BHe⁶⁺ at a bond length of 0.2: bounding the mean of (2z² − x² − y²)/2 from both sides by a moment bootstrap

An electron moves around two fixed nuclei on the z axis: A, of charge 5, at z = −0.1, and B, of charge 2, at z = 0.1. The boron nucleus is A, not B. The electron's distances are a from A and b from B. E is the ground-state energy. In atomic units, without the constant Coulomb energy between A and B,
  H = −∇²/2 + V, with V = −5/a − 2/b.
Take it as known from a trial state that E ≤ −20.612. The trial state's other means are not bounds, however. The task is to bound the mean of (2z² − x² − y²)/2 in the exact state, without a basis set.

Use the prolate spheroidal coordinates λ = 5(a + b) and μ = 5(a − b), and let p = λ² − μ², so that λ ≥ 1, −1 ≤ μ ≤ 1 and V = 30μ/p − 70λ/p. The lowest state is unique and has no nodes, so it is a function of λ and μ. With Δ = ∇²,
  |∇λ|² = 100(λ² − 1)/p, |∇μ|² = 100(1 − μ²)/p, ∇λ·∇μ = 0, Δλ = 200λ/p, Δμ = −200μ/p.
The quantity to bound is the mean of O = 1/200 − λ²/200 − μ²/200 + 3λ²μ²/200. In the trial state, which comes from a large variational calculation, this mean is about 0.0055 (computed).

Let ψ be the lowest state, ⟨X⟩ the mean of X with weight |ψ|², and g = ∇ ln ψ. For any function f, ⟨f(H − E)⟩ = 0, which after integrating by parts reads
  ⟨f|g|²/2 + f(V − E) − Δf/4⟩ = 0.
For any vector field Y, integrating by parts gives
  ⟨Y·g + div Y/2⟩ = 0,
where div(h∇v) = ∇h·∇v + hΔv. Here Y and ∇f must stay bounded near the charges, have no jumps, and grow at most like a power, so that no boundary term is left. The bootstrap keeps a few of these identities, forgets that they come from a wave function, and allows any probability distribution of the configuration and of g that satisfies them. The bound is the most extreme mean of any allowed distribution. An identity that this distribution already satisfies can't improve it alone. One that it violates may not either, if other distributions tie with it. To prove a bound, add the identities with multipliers, so that f and Y become sums. Completing the square in g gives
  ⟨f(V − E) − Δf/4 + div Y/2 − |Y|²/(2f)⟩ ≤ 0, provided that f ≥ 0.
As f ≥ 0, this stays true with E raised to −20.612. Call the function in these brackets U. Then if O + U ≥ C everywhere, ⟨O⟩ ≥ C, and if O − U ≤ C everywhere, ⟨O⟩ ≤ C. “Proved” means that this was verified rigorously for all configurations by Bernstein subdivision. Proved bounds are rounded outwards. Limits are for ε → 0⁺, and a vanishing probability can still add to a mean that is large there. The distributions are rounded, so they meet even the kept identities only to within about 3% of their terms.

Each round scans a list of 26 simple identities (27 for the upper bound) for single additions, taking each f with its matching Y. It also looks for groups, by adding all the identities up to some degree and, if they gain, dropping the least useful in turn. It sets aside additions that gain too little, are numerically doubtful, or would bring more than 6 new identities or 14 in all. Of the rest it keeps the one with the largest estimate of ln(old gap/new gap)/(n + 1), even if another has a better bound. Here n is the number of identities added, and the gap is to the trial state's mean of O. Any other additions shown are picked afterwards, and only if their bounds are worse and don't nearly tie. The tests on the distributions also come afterwards, and play no part in the choice.

First the lower bound. Start with (1) and (2):
  (1) f = 1: ⟨|g|²⟩/2 + 30⟨μ/p⟩ − 70⟨λ/p⟩ − E = 0.
  (2) Y = ∇λ: ⟨∇λ·g⟩ + 100⟨λ/p⟩ = 0.
No bound is found with these alone, so the search first adds (3) and (4):
  (3) f = λ³: ⟨λ³|g|²⟩/2 + 150⟨λ/p⟩ − 300⟨λ³/p⟩ − 70⟨λ⁴/p⟩ + 30⟨λ³μ/p⟩ − E⟨λ³⟩ = 0.
  (4) Y = λ³∇λ: ⟨λ³∇λ·g⟩ + 250⟨λ⁴/p⟩ − 150⟨λ²/p⟩ = 0.
With f = 0.00011λ³ − 0.000005 and Y = (0.0002 + 0.00007λ³)∇λ, ⟨O⟩ ≥ −0.055 is proved.

Round 1. Some of the candidate identities:
  (5) Y = λ²∇μ: ⟨λ²∇μ·g⟩ − 100⟨λ²μ/p⟩ = 0.
  (6) Y = ∇μ: ⟨∇μ·g⟩ − 100⟨μ/p⟩ = 0.
  (7) Y = μ²∇λ: ⟨μ²∇λ·g⟩ + 100⟨λμ²/p⟩ = 0.
  (8) Y = μ∇μ: ⟨μ∇μ·g⟩ + 50⟨1/p⟩ − 150⟨μ²/p⟩ = 0.
Adding identities to those kept so far would give (computed):
  (5): no gain (meaning under about 1% of what is left to gain)
  (6): no gain
  (7): ⟨O⟩ ≥ −0.039
  (6) and (7): ⟨O⟩ ≥ −0.027
  (8): ⟨O⟩ ≥ −0.047
Keep (6) and (7). With f = 0.009 + 0.000075λ³ and Y = (0.0048 + 0.002μ² + 0.000048λ³)∇λ + 0.0028∇μ, ⟨O⟩ ≥ −0.029 is proved.

Round 2. Some of the candidate identities:
  (9) f = μ: ⟨μ|g|²⟩/2 + 50⟨μ/p⟩ − 70⟨λμ/p⟩ + 30⟨μ²/p⟩ − E⟨μ⟩ = 0.
  (10) Y = μ∇λ: ⟨μ∇λ·g⟩ + 100⟨λμ/p⟩ = 0.
  (11) f = λ: ⟨λ|g|²⟩/2 − 50⟨λ/p⟩ − 70⟨λ²/p⟩ + 30⟨λμ/p⟩ − E⟨λ⟩ = 0.
  (12) Y = λ∇λ: ⟨λ∇λ·g⟩ + 150⟨λ²/p⟩ − 50⟨1/p⟩ = 0.
  (13) Y = λμ²∇λ: ⟨λμ²∇λ·g⟩ + 150⟨λ²μ²/p⟩ − 50⟨μ²/p⟩ = 0.
Adding identities to those kept so far would give (computed):
  (9) and (10): ⟨O⟩ ≥ −0.026
  (11) and (12): ⟨O⟩ ≥ −0.024
  (13): ⟨O⟩ ≥ −0.018
Keep (13). With f = 0.0165 + 0.000064λ³ and Y = (0.0091 + 0.0017μ² + 0.00004λ³ + 0.0009λμ²)∇λ + 0.005∇μ, ⟨O⟩ ≥ −0.019 is proved.
The allowed distribution with the smallest ⟨O⟩ is about this one (computed), which no wave function has:
  probability 0.6 at λ = 1.94, μ = −0.04 (0.19 from A), with g = −0.554∇λ − 0.295∇μ
  probability 0.24 at λ = 2.57, μ = −1 (on the axis, 0.16 from A), with g = −0.784∇λ − 0.284∇μ
  probability 0.16 at λ = 5.7, μ = 0 (in the midplane), with g = −0.582∇λ − 0.176∇μ
  probability 0.081ε at λ = 1 + ε, μ = 1 (at B), with g = −0.709∇λ − 0.302∇μ
  probability 0.075ε at λ = 1, μ = ε − 1 (at A), with g = −0.709∇λ − 0.302∇μ

Round 3. Some of the candidate identities, tested on this distribution with E = −20.612:
  (8) as above.
    Here the left side is 0.2 + 14.3 − 18.2 ≈ −3.7.
  (14) Y = μ²∇μ: ⟨μ²∇μ·g⟩ + 100⟨μ/p⟩ − 200⟨μ³/p⟩ = 0.
    Here the left side is −0.008 − 4.62 + 7.97 ≈ 3.34.
  (15) Y = λμ∇μ: ⟨λμ∇μ·g⟩ + 50⟨λ/p⟩ − 150⟨λμ²/p⟩ = 0.
    Here the left side is 0.4 + 26.3 − 28.3 ≈ −1.6.
  (12) as above.
    Here the left side is −147 + 168 − 14 ≈ 7.
Adding identities to those kept so far would give (computed):
  (8): ⟨O⟩ ≥ −0.0155
  (8), (14) and (15): ⟨O⟩ ≥ −0.0073
  (15): no gain
  (12): ⟨O⟩ ≥ −0.0176
Keep (8), (14) and (15). Leaving one of them out would give, for example (computed):
  (8) and (14) alone: ⟨O⟩ ≥ −0.0154
  (8) and (15) alone: ⟨O⟩ ≥ −0.0094
With f = 0.04705 + 0.000064λ³ and Y = (0.02856 − 0.0024μ² + 0.00004λ³ + 0.002λμ²)∇λ + (0.0146 − 0.009μ + 0.0036λμ − 0.0004μ²)∇μ, ⟨O⟩ ≥ −0.0076 is proved.
The allowed distribution with the smallest ⟨O⟩ is about this one (computed), which no wave function has:
  probability 0.467 at λ = 2.18, μ = 0.17 (0.20 from B), with g = −0.608∇λ − 0.302∇μ
  probability 0.15 at λ = 5.4, μ = 0 (in the midplane), with g = −0.61∇λ − 0.256∇μ
  probability 0.15 at λ = 1.28, μ = −0.52 (0.076 from A), with g = −0.608∇λ − 0.356∇μ
  probability 0.14 at λ = 3.7, μ = −1 (on the axis, 0.27 from A), with g = −0.708∇λ − 0.2∇μ
  probability 0.062 at λ = 1.7, μ = −1 (on the axis, 0.070 from A), with g = −0.628∇λ − 0.361∇μ
  probability 0.031 at λ = 1.5, μ = 1 (on the axis, 0.050 from B), with g = −0.62∇λ − 0.224∇μ

Round 4. Some of the candidate identities, tested on this distribution with E = −20.612:
  (16) f = λμ²: ⟨λμ²|g|²⟩/2 − 50⟨λ/p⟩ + 100⟨λμ²/p⟩ − 70⟨λ²μ²/p⟩ + 30⟨λμ³/p⟩ − E⟨λμ²⟩ = 0.
    Here the left side is 17.0 − 25.9 + 17.8 − 25.5 − 2.3 + 15.5 ≈ −3.4.
  (10) as above.
    Here the left side is 10.3 − 9.6 ≈ 0.7.
  (9) as above.
    Here the left side is −3.83 − 2.96 + 6.70 + 3.03 − 3.50 ≈ −0.56.
  (12) as above.
    Here the left side is −149 + 165 − 14 ≈ 2.
Adding identities to those kept so far would give (computed):
  (16): ⟨O⟩ ≥ −0.0041
  (10): no gain
  (9) and (10): ⟨O⟩ ≥ −0.0071
  (12): no gain
Keep (16). With f = 0.03883 + 0.0000733λ³ − 0.002λμ² and Y = (0.02352 − 0.003μ² + 0.000047λ³ + 0.0007λμ²)∇λ + (0.012 − 0.008μ + 0.0016λμ − 0.0014μ²)∇μ, ⟨O⟩ ≥ −0.0045 is proved.

Now the upper bound. Start with (1) and (2).
No bound is found with these alone, so the search first adds (3) and (4).
With f = 0.00017λ³ − 0.00013 and Y = (0.0002 + 0.0001λ³)∇λ, ⟨O⟩ ≤ 0.159 is proved.

Round 1. Adding identities to those kept so far would give (computed):
  (11) and (12): ⟨O⟩ ≤ 0.137
  (6): no gain
  (10): no gain
  (13) and (16): ⟨O⟩ ≤ 0.072
Keep (13) and (16). Leaving one of them out would give, for example (computed):
  (13) alone: ⟨O⟩ ≤ 0.137
  (16) alone: ⟨O⟩ ≤ 0.085
With f = 0.00039 + 0.00011λ³ + 0.0018λμ² and Y = (0.001 + 0.00007λ³ + 0.0005λμ²)∇λ, ⟨O⟩ ≤ 0.074 is proved.

Round 2. Some of the candidate identities:
  (17) f = λμ: ⟨λμ|g|²⟩/2 + 30⟨λμ²/p⟩ − 70⟨λ²μ/p⟩ − E⟨λμ⟩ = 0.
  (18) Y = λμ∇λ: ⟨λμ∇λ·g⟩ + 150⟨λ²μ/p⟩ − 50⟨μ/p⟩ = 0.
Adding identities to those kept so far would give (computed):
  (17) and (18): no gain
  (10): ⟨O⟩ ≤ 0.066
  (12): ⟨O⟩ ≤ 0.071
  (6): ⟨O⟩ ≤ 0.054
  (6), (8) and (11): ⟨O⟩ ≤ 0.023
Keep (6), (8) and (11). Leaving one of them out would give, for example (computed):
  (6) and (11) alone: ⟨O⟩ ≤ 0.046
  (6) and (8) alone: ⟨O⟩ ≤ 0.053
With f = 0.0369 − 0.0021λ + 0.000111λ³ + 0.00162λμ² and Y = (0.0209 + 0.00007λ³ − 0.0007λμ²)∇λ + (0.011 − 0.004μ)∇μ, ⟨O⟩ ≤ 0.0236 is proved.
The allowed distribution with the largest ⟨O⟩ is about this one (computed), which no wave function has:
  probability 0.531 at λ = 2.95, μ = −0.05 (0.29 from A), with g = −0.676∇λ − 0.334∇μ
  probability 0.24 at λ = 1.33, μ = −0.53 (0.080 from A), with g = −0.595∇λ − 0.375∇μ
  probability 0.1 at λ = 6.1, μ = −1 (on the axis, 0.51 from A), with g = −0.55∇λ − 0.254∇μ
  probability 0.071 at λ = 1.6, μ = 1 (on the axis, 0.060 from B), with g = −0.548∇λ − 0.191∇μ
  probability 0.058 at λ = 2, μ = −1 (on the axis, 0.10 from A), with g = −0.545∇λ − 0.407∇μ
  probability 0.9ε³ at λ = 1/ε + 1, μ = 0 (far away, in the midplane), with g = −0.631∇λ

Round 3. Some of the candidate identities, tested on this distribution with E = −20.612:
  (7) as above.
    Here the left side is −14.7 + 18.9 ≈ 4.2.
  (15) as above.
    Here the left side is 3.4 + 26.1 − 28.4 ≈ 1.1.
  (10) as above.
    Here the left side is 10.3 − 10.5 ≈ −0.2.
  (19) Y = λ∇μ: ⟨λ∇μ·g⟩ − 100⟨λμ/p⟩ = 0.
    Here the left side is −11.8 + 10.5 ≈ −1.3.
Adding identities to those kept so far would give (computed):
  (7): ⟨O⟩ ≤ 0.0193
  (15): ⟨O⟩ ≤ 0.0228
  (10): no gain
  (19): no gain
Keep (7). With f = 0.0634 − 0.003λ + 0.000125λ³ + 0.00258λμ² and Y = (0.03545 + 0.002μ² + 0.00008λ³ − 0.0005λμ²)∇λ + (0.019 − 0.005μ)∇μ, ⟨O⟩ ≤ 0.0197 is proved.
The allowed distribution with the largest ⟨O⟩ is about this one (computed), which no wave function has:
  probability 0.343 at λ = 1.48, μ = −0.21 (0.13 from A), with g = −0.601∇λ − 0.337∇μ
  probability 0.33 at λ = 3.67, μ = −0.01 (0.37 from A), with g = −0.673∇λ − 0.325∇μ
  probability 0.18 at λ = 2.03, μ = −1 (on the axis, 0.10 from A), with g = −0.583∇λ − 0.377∇μ
  probability 0.099 at λ = 5.8, μ = −1 (on the axis, 0.48 from A), with g = −0.588∇λ − 0.281∇μ
  probability 0.048 at λ = 1.57, μ = 1 (on the axis, 0.057 from B), with g = −0.585∇λ − 0.221∇μ

Round 4. Some of the candidate identities, tested on this distribution with E = −20.612:
  (19) as above.
    Here the left side is −10.5 + 13.4 ≈ 2.9.
  (17) as above.
    Here the left side is −16.4 + 5.9 + 23.5 − 20.3 ≈ −7.3.
  (18) as above.
    Here the left side is 55.0 − 50.4 + 3.1 ≈ 7.7.
  (12) as above.
    Here the left side is −152 + 165 − 14 ≈ −1.
  (14) as above.
    Here the left side is −0.23 − 6.17 + 5.88 ≈ −0.52.
  (15) as above.
    Here the left side is 1.6 + 25.6 − 29.5 ≈ −2.3.
Adding identities to those kept so far would give (computed):
  (19): ⟨O⟩ ≤ 0.0189
  (17) and (18): ⟨O⟩ ≤ 0.0187
  (12): ⟨O⟩ ≤ 0.0189
  (14): no gain
  (15): ⟨O⟩ ≤ 0.0160
Keep (15). With f = 0.04904 − 0.0028λ + 0.0000944λ³ + 0.00208λμ² and Y = (0.02626 + 0.0044μ² + 0.00006λ³ − 0.0013λμ²)∇λ + (0.0145 + 0.0003μ − 0.0025λμ)∇μ, ⟨O⟩ ≤ 0.0162 is proved.

Together, −0.0045 ≤ ⟨O⟩ ≤ 0.0162.